Onsager's lower bound for At⁻

The astatine anion At⁻ has 86 electrons and a fixed nucleus, with H = Σᵢ(−½∇ᵢ² − 85/rᵢ) + W (continuum, nonrelativistic, atomic units), where W sums 1/rᵢⱼ over 3655 pairs. Bound its lowest energy E by replacing W with a one-electron potential.

Bounds are rounded outwards (lower ones down, upper ones up). Gaps and percentages come from the printed numbers.

The Hartree–Fock determinant [Xe] 4f¹⁴ 5d¹⁰ 6s² 6p⁶ ¹S gives E ≤ −21266. Its repulsion, 8057, is a spherical Hartree energy of 8438 less X = 381 for exchange and self-interaction. Dropping W leaves hydrogenic shells with 2, 8, 18, 32 and 26 electrons, so E ≥ −85²(2/2 + 8/8 + 18/18 + 32/32 + 26/50) = −32657.

Smear each electron into a unit cloud ∝ exp(−|x − xᵢ|²/s²). By Newton's theorem two clouds repel by at most 1/rᵢⱼ, and the 86 clouds minus any screening charge σ have positive Coulomb energy, a square that we drop. If σ is a sum of Gaussians with charges q and radii a,

W ≥ Σᵢu(rᵢ) − D,  u(r) = Σq erf(r/√(a² + s²))/r − 1/(√(2π)s),  D = ΣΣqq′/√(π(a² + a′²)).

The electrons are now independent, so E is at least the sum of the 86 lowest levels of −½∇² − 85/r + u, less D. One Gaussian, with q = 63.5, a = 0.23 and s = 0.064, makes u = 63.5 erf(r/√0.056996)/r − 1/(0.064√(2π)) and D = 63.5²/(0.23√(2π)) ≤ 6994.07. Sturm counts bound the levels from below, per electron: 1s² −3319.34, 2s² −619.06, 2p⁶ −616.32, 3s² −151.83, 3p⁶ −146.90, 3d¹⁰ −136.37, 4s² −45.38, 4p⁶ −41.70, 4d¹⁰ −33.92, 5s² −25.38, 5p⁶ −23.95, 4f¹⁴ −22.27, 5d¹⁰ −21.15, 6s² −17.71, 6p⁶ −17.01, so E ≥ −15658.86 − 6994.07 ≥ −22653.

Mean radii run from 0.018 to 2.9, so let each electron take, at each r, the allowed s that makes u largest. Each row refits the parameters (the first four rows start from the later ones), and its gap is measured from −21266.

Gaussians in σ | total charge | allowed widths | E ≥ | gap | gap/X | seconds
1 | 63.5 | 0.064 | −22653 | 1387 | 3.64 | 0.6
5 | 85 | 0.049 | −22106 | 840 | 2.20 | 0.8
5 | 84.9 | 0.029, 0.11 | −21801 | 535 | 1.40 | 1
6 | 84.9 | 0.022, 0.056, 0.16 | −21725 | 459 | 1.20 | 1
1 | 62.2 | all | −22389 | 1123 | 2.95 | 0.4
2 | 75.3 | all | −21738 | 472 | 1.24 | 0.6
3 | 81.7 | all | −21658 | 392 | 1.03 | 2
4 | 83.6 | all | −21639 | 373 | 0.979 | 2
5 | 84.1 | all | −21636 | 370 | 0.971 | 2
6 | 85.8 | all | −21635 | 369 | 0.969 | 2

Of the first row's gap, more Gaussians alone remove 39%, free widths alone 19%, and both 73%.

With the single width 0.049, (q, a) = (5.3, 0.058), (15.1, 0.11), (33.5, 0.3), (23, 0.8), (8.1, 2.4) gives D ≤ 7917.09 and, per electron, the lower bounds 1s² −3243.17, 2s² −567.90, 2p⁶ −558.58, 3s² −140.42, 3p⁶ −132.66, 3d¹⁰ −114.97, 4s² −37.36, 4p⁶ −33.54, 4d¹⁰ −25.67, 4f¹⁴ −14.41, 5s² −12.95, 5p⁶ −11.59, 5d¹⁰ −9.21, 6s² −8.43, 6p⁶ −8.17, so E ≥ −14187.94 − 7917.09 ≥ −22106.

The last row's (q, a) = (1.5, 0.017), (5.6, 0.046), (14.9, 0.12), (30.9, 0.3), (22.8, 0.74), (10.1, 2) gives D ≤ 8366.94 (the unrounded sum of self-energies near 52.8, 272, 738, 1270, 280, 20.3 and cross terms near 193, 208, 174, 52.1, 8.55, 733, 643, 194, 31.9, 1608, 511, 84.8, 996, 174, 122). At a few radii, with one term for each Gaussian and the smeared electron's self-energy last, adding the terms as rounded:

r | best s | u(r) | screened charge 85 − ru
0.01 | 0.012 | 75 + 131 + 139 + 116 + 35 + 6 − 33 = 469 | 80.3
0.03 | 0.018 | 46 + 114 + 136 + 116 + 35 + 6 − 22 = 431 | 72.1
0.1 | 0.038 | 15.0 + 55.0 + 110.1 + 111.2 + 34.5 + 5.7 − 10.5 = 321.0 | 52.9
0.3 | 0.087 | 5.0 + 18.7 + 49.5 + 85.0 + 32.7 + 5.7 − 4.6 = 192.0 | 27.4
1 | 0.31 | 1.50 + 5.60 + 14.90 + 30.87 + 21.02 + 5.20 − 1.29 = 77.80 | 7.2
3 | 1.1 | 0.50 + 1.87 + 4.97 + 10.30 + 7.59 + 3.15 − 0.36 = 28.02 | 0.9

Its lowest levels, beside those of the bare nucleus:

subshell | electrons | −85²/2n² | level ≥ | running sum
1s | 2 | −3613 | −3158.92 | −6317.84
2s | 2 | −903 | −542.37 | −7402.58
2p | 6 | −903 | −524.93 | −10552.16
3s | 2 | −401 | −133.10 | −10818.36
3p | 6 | −401 | −124.38 | −11564.64
3d | 10 | −401 | −107.71 | −12641.74
4s | 2 | −226 | −31.64 | −12705.02
4p | 6 | −226 | −27.64 | −12870.86
4d | 10 | −226 | −20.10 | −13071.86
4f | 14 | −226 | −9.62 | −13206.54
5s | 2 | −145 | −5.97 | −13218.48
5p | 6 | −145 | −4.51 | −13245.54
5d | 10 | −145 | −1.99 | −13265.44
6s | 2 | −100 | −0.57 | −13266.58
6p | 6 | −100 | −0.23 | −13267.96

So E ≥ −13267.96 − 8366.94 ≥ −21635, and the gap of 369 is 1.7% of the upper bound's size and 4.6% of the repulsion. Deleting each Gaussian in turn, without refitting, costs 60, 402, 1260, 2008, 414 and 24.

Evaluating each step in the determinant splits the gap (uncertified):

source | first row | last row
smearing | 557 | 160
square: clouds about their mean | 308 | 204
square: that mean minus σ | 392 | 1
the rest: orbital relaxation, mesh and rounding | 130 | 4

The hole energy, u minus the potential of σ, stands in for exchange. Per electron:

orbital | ⟨r⟩ | s there | exchange | hole energy | ratio
1s | 0.018 | 0.014 | −29.9 | −44.9 | 1.5
2s | 0.075 | 0.031 | −12.4 | −21.4 | 1.7
2p | 0.063 | 0.027 | −12.3 | −23.9 | 1.9
3s | 0.19 | 0.060 | −6.31 | −11.5 | 1.8
3p | 0.18 | 0.057 | −6.18 | −12.1 | 2.0
3d | 0.15 | 0.050 | −6.02 | −12.7 | 2.1
4s | 0.41 | 0.12 | −3.38 | −6.09 | 1.8
4p | 0.41 | 0.12 | −3.23 | −6.14 | 1.9
4d | 0.41 | 0.12 | −2.95 | −6.06 | 2.1
4f | 0.41 | 0.12 | −2.49 | −5.81 | 2.3
5s | 0.88 | 0.27 | −1.38 | −2.71 | 2.0
5p | 0.93 | 0.28 | −1.24 | −2.56 | 2.1
5d | 1.1 | 0.34 | −0.903 | −2.15 | 2.4
6s | 2.3 | 0.83 | −0.387 | −0.851 | 2.2
6p | 2.9 | 1.1 | −0.273 | −0.662 | 2.4

Summed over the determinant's electrons, hole energies overshoot exchange by 30, 88, 113, 100, 23 and 3.3 in shells n = 1, 2, 3, 4, 5 and 6. Nothing here assumes or proves that At⁻ is bound.